Quantum free energy of scalar vibrations on the checkerboard lattice with two types of bond at T = 1/8

The infinite checkerboard lattice has sites A and B in each cell (r₁,r₂). With a bare letter meaning cell 0, the bonds of type 1 are the translates of A–A(1,0), A–B, A–B(1,0), A–B(0,−1) and A–B(1,−1); those of type 2 are the translates of B–B(0,1). Each site has one displacement u, with mass 1 on A and 2 on B and a pinning energy (1/2)u². Bonds have energy ½κ(u − u′)², with κ = 2 on type 1 and 1 on type 2. With ħ and Boltzmann's constant 1, bound W, the excess of the quantum over the classical free energy per mode.

Bounds are rounded outwards (lower ones down, upper ones up), and the gaps between them come from the printed numbers. The factor by which the site weights grow is rounded up to a multiple of 1/2.

W is the mean of g = T ln(sinh y/y), y = 4√x, over the eigenvalues x = ω² of D, the matrix of force constants with each row divided by the mass of its site. As a sum of T ln(1 + x/ν²) over Matsubara frequencies ν, g(x) has derivatives of alternating sign. The absolute entries of D map the site weights (3, 1) to (59, 37/2), at most 20 times as much, so x ≤ 20, and pinning gives x ≥ 1/2.

Site A has four springs of 2 to mass 2 and two springs of 2 to mass 1, so Dᵢᵢ = 13 and (D²)ᵢᵢ = 13² + 4×2 + 2×4 = 185.
Site B has four springs of 2 to mass 1 and two springs of 1 to mass 2, so Dᵢᵢ = 11/2 and (D²)ᵢᵢ = (11/2)² + 4×2 + 2×1/4 = 155/4.

For k = 0, 1, …, the moments mₖ = ⟨xᵏ⟩ begin 1, 37/4, 895/8, 24541/16, 714099/32, 21446177/64, 656882053/128. The means of (20 − x)xᵏ begin 43/4, 585/8, 11259/16, 267541/32, 7117783/64, 200965027/128. Those of (x − 1/2)xᵏ begin 35/4, 429/4, 11823/8, 344779/16, 10366039/32, 158858969/32, and with both factors 271/4, 5337/8, 128141/16, 3425121/32.

A Gauss, Radau or Lobatto rule replaces the spectrum by a few weighted nodes with the same moments up to order K, fixing none, one or both ends of x's range as nodes. The others are the roots of a polynomial that is orthogonal under the weight which vanishes at those ends. The rule integrates a Hermite interpolant of g, whose remainder has one sign, so rules with a node at 1/2 give lower bounds and the others upper bounds.
K = 1: Lobatto gives (43/78) g(1/2) + (35/78) g(20) ≈ 0.07525 + 0.80271, so W ≥ 0.877.
   Gauss gives g(37/4), so W ≤ 1.122.
K = 2: Radau gives (421/1646) g(1/2) + 0.74423 g(429/35) ≈ 0.0349 + 0.9928, so W ≥ 1.027.
   Radau gives 0.8145 g(585/86) + (421/2270) g(20) ≈ 0.753 + 0.332, so W ≤ 1.085.
K = 3: Lobatto gives 0.1796 g(1/2) + 0.7139 g(5337/542) + 0.10652 g(20) ≈ 0.0245 + 0.8325 + 0.1906, so W ≥ 1.047.
   Gauss, from the roots of 842x² − 15967x + 53496, gives 0.5226 g(4.347) + 0.4774 g(14.62) ≈ 0.361 + 0.709, so W ≤ 1.070.
K = 4: Radau, from the roots of 91446x² − 1923131x + 8126862, gives 0.079077 g(1/2) + 0.51125 g(5.8571) + 0.40967 g(15.173) ≈ 0.01079 + 0.42928 + 0.62177, so W ≥ 1.0618.
   Radau, from the roots of 141912x² − 2458874x + 7436601, gives 0.46451 g(3.9041) + 0.49765124 g(13.422701) + 0.0378344 g(20) ≈ 0.298626 + 0.701495 + 0.067682, so W ≤ 1.0679.
K = 5: Lobatto, from the roots of x² − 19.569x + 74.478, gives 0.05794 g(1/2) + 0.4822 g(5.174) + 0.44084 g(14.395) + 0.01902 g(20) ≈ 0.0079 + 0.3735 + 0.6482 + 0.0340, so W ≥ 1.0636.
   Gauss, from the roots of 4547372x³ − 126256228x² + 989554555x − 2003280142, gives 0.3348 g(3.140) + 0.33124 g(8.9493) + 0.33391 g(15.675) ≈ 0.1857 + 0.3640 + 0.5168, so W ≤ 1.0665.

Gaps are relative to the last row's midpoint, W ≈ 1.07, and some odd K are skipped.
K | W ≥ | W ≤ | gap/W
6 | 1.0648 | 1.0662 | 0.13%
7 | 1.06510 | 1.06574 | 0.060%
8 | 1.06541 | 1.06569 | 0.026%
10 | 1.065538 | 1.065609 | 0.0066%
12 | 1.065567 | 1.065586 | 0.0018%
14 | 1.0655755 | 1.0655809 | 0.00050%
16 | 1.0655775 | 1.0655791 | 0.00015%
17 | 1.06557788 | 1.06557879 | 8.5×10⁻⁵%
These rules and 20 exact moments took 0.1 s. The Wigner–Kirkwood series begins 37/12 − 179/9 + 785312/2835 − 7617056/1575 ≈ −4576, with growing terms. Over a range of T, K = 8 gives:
T | W ≥ | W ≤
1/2 | 0.594163 | 0.594164
1/4 | 0.852666 | 0.852706
1/8 | 1.06541 | 1.06569
1/16 | 1.21494 | 1.21542
1/32 | 1.31136 | 1.31195

The derivatives of √x and ln x alternate too, so the K = 17 rules put the zero-point energy per mode at 1.4515466 ≤ ⟨ω⟩/2 ≤ 1.4515534. Applied to T ln(2 sinh y), which includes the classical T ln(ω/T), they give the whole free energy per mode, 1.4515445 ≤ f ≤ 1.4515519.